Contact forces on a line: energy bounds for AABB and AAABB with masses 1 : 1

Particles on a continuous line, at zero total momentum, have H = Σpᵢ²/2mᵢ − Σgᵢⱼ δ(xᵢ − xⱼ), with ħ = 1, masses m_A = 1 and m_B = 1, and couplings g_AA = 2, g_AB = 2 and g_BB = −1. Like particles are bosons. Bound the bottom E of the spectrum of AABB and AAABB, and test its stability.

Bounds given as decimals are rounded outwards (lower ones down, upper ones up), and decimal values of ε down. Percentages come from the printed numbers.

Pairs. If the kinetic energy is shared out as Σaᵢⱼpᵢⱼ², with pᵢⱼ conjugate to xᵢ − xⱼ, each attractive pair contributes at least −g²/4a. With μ the reduced mass, the naive a = 1/[2μ(N − 1)], for N particles, drops the pairs' overall motion, and Hall and Post's a = (mᵢ + mⱼ)/(2μΣm) does not. Their optimized version also mixes spectators' momenta into each pᵢⱼ (particles are numbered alphabetically). Percentages are gaps to the best upper bound, relative to its size.
For AABB, the attractive pairs AA and AB get a = (1/3, 1/3) and E ≥ −3 + 4 × (−3) = −15 (133%), or a = (1/2, 1/2) and E ≥ −2 + 4 × (−2) = −10 (55%). With p₁₂ = (p₁ − p₂)/2 and p₁₃ = (p₁ − p₃)/2 + (7/108)p₂ + (4/27)p₄, the shares can be a = (0.5492, 0.5950), rounded down, and E ≥ −8.544 (33%).
For AAABB, the attractive pairs AA and AB get a = (1/4, 1/4) and E ≥ 3 × (−4) + 6 × (−4) = −36 (134%), or a = (2/5, 2/5) and E ≥ 3 × (−5/2) + 6 × (−5/2) = −45/2 (46%). With p₁₂ = (p₁ − p₂)/2 and p₁₄ = (p₁ − p₄)/2 + (2/41)(p₂ + p₃) + (9/82)p₅, the shares can be a = (0.4241, 0.4466), rounded down, and E ≥ −20.51 (34%).

Orderings. Cut space into the orderings of the particles, and split each contact's g into shares y and y′ for the two orderings that meet there. In one ordering, give the particles numbers u that step up by y from left to right. Completing the squares |∂ᵢΨ + 2mᵢuᵢΨ|², with Σmu shifted to 0, absorbs those shares and leaves the energy ε = −2[Σmu² − (Σmu)²/Σm], so E ≥ min ε. One choice is y = g/2. Another is Barta's, 2mᵢuᵢ = −∂ᵢ ln ψ for ψ = exp(−Σκᵢⱼ|xᵢ − xⱼ|) with κ = μg, and then ε is ψ's local energy. Mirror images are counted together.
For AABB, κ = 1 (AA), 1 (AB) and −1/2 (BB).
ordering | ε for y = g/2 | 2mu from ψ | its ε
AABB | −35/8 | −3, −1, 5/2, 3/2 | −37/4
ABAB | −10 | −3, 1/2, 1, 3/2 | −25/4
ABBA | −5/2 | −3, 1/2, −1/2, 3 | −37/4
BAAB | −10 | −3/2, −1, 1, 3/2 | −13/4
Halving is limited by ABAB, where u = (0, 1, 2, 3) and E ≥ −2[14 − 6²/4] = −10 (55%). Barta's choice is limited by AABB, and gives E ≥ −37/4 (44%).
For AAABB, κ = 1 (AA), 1 (AB) and −1/2 (BB).
ordering | ε for y = g/2 | 2mu from ψ | its ε
AAABB | −58/5 | −4, −2, 0, 7/2, 5/2 | −77/4
AABAB | −20 | −4, −2, 3/2, 2, 5/2 | −65/4
AABBA | −37/5 | −4, −2, 3/2, 1/2, 4 | −77/4
ABAAB | −20 | −4, −1/2, 0, 2, 5/2 | −53/4
ABABA | −20 | −4, −1/2, 0, 1/2, 4 | −65/4
BAAAB | −20 | −5/2, −2, 0, 2, 5/2 | −41/4
Halving is limited by AABAB, where u = (0, 1, 2, 3, 4) and E ≥ −2[30 − 10²/5] = −20 (30%). Barta's choice is limited by AAABB, and gives E ≥ −77/4 (25%).

Best shares. Maximizing min ε, with y + y′ ≥ g at each contact, is a convex problem, whose solution is rounded here. The last column compares its multipliers with the orderings' probabilities in the best one-term trial state, each rounded so that they add up to 1. For AABB:
ordering | y | ε | probability
AABB | 1, 1.38, −0.5 | −6.564 | 0.317 / 0.262
ABAB | 1.32, 0.62, 0.49 | −6.634 | 0.342 / 0.355
ABBA | 1.51, −0.5, 1.51 | −6.601 | 0.136 / 0.121
BAAB | 0.68, 1, 0.68 | −6.570 | 0.205 / 0.262
So E ≥ −6.634, and with six decimals in y, E ≥ −6.594 (2.4%, 0.06 s).
For AAABB:
ordering | y | ε | probability
AAABB | 1, 1, 1.413, −0.5 | −15.48 | 0.190 / 0.164
AABAB | 1, 1.337, 0.587, 0.42 | −15.49 | 0.204 / 0.198
AABBA | 1, 1.531, −0.5, 1.58 | −15.49 | 0.163 / 0.148
ABAAB | 1.306, 0.663, 1, 0.558 | −15.49 | 0.223 / 0.240
ABABA | 1.442, 0.469, 0.469, 1.442 | −15.49 | 0.092 / 0.089
BAAAB | 0.694, 1, 1, 0.694 | −15.48 | 0.128 / 0.161
So E ≥ −15.49 (0.85%, 0.03 s).

Upper bounds. The state exp(−Σ c × gap between neighbours) is continuous if each rate c depends only on the two groups that the gap separates, and an ordering then has weight Π1/c, as does its mirror image.
For AABB, ψ has c = 3 (A|ABB), 3/2 (B|AAB), 4 (AA|BB) and 5/2 (AB|AB), and the weighted mean of its ε gives E ≤ −563/92. Rates (2.8, 1.9, 3.8, 2.8) give −6.377, and a sum of six such terms gives −6.440 (1.1 s).
For AAABB, ψ has c = 4 (A|AABB), 5/2 (B|AAAB), 6 (AA|ABB), 9/2 (AB|AAB) and 6 (BB|AAA), and the weighted mean of its ε gives E ≤ −15.04. Rates (3.9, 2.9, 5.8, 4.8, 5.8) give −15.29, and a sum of six such terms gives −15.36 (5.6 s).

Result. The same method bounds the fragments, whose energies are the break-up thresholds. For AABB, −6.594 ≤ E ≤ −6.440. The thresholds obey E(AAB) ≥ −4.000, E(AB) + E(AB) ≥ −2.000, E(ABB) ≥ −1.802 and E(BB) + E(AA) ≥ −1.000, so AABB is stable by at least 2.4. For AAABB, −15.49 ≤ E ≤ −15.36. The thresholds obey E(AAAB) ≥ −10.00, E(AABB) ≥ −6.60, E(AAB) + E(AB) ≥ −5.00 and E(AAA) + E(BB) ≥ −4.00, and the rest are no lower than the last, so AAABB is stable by at least 5.3.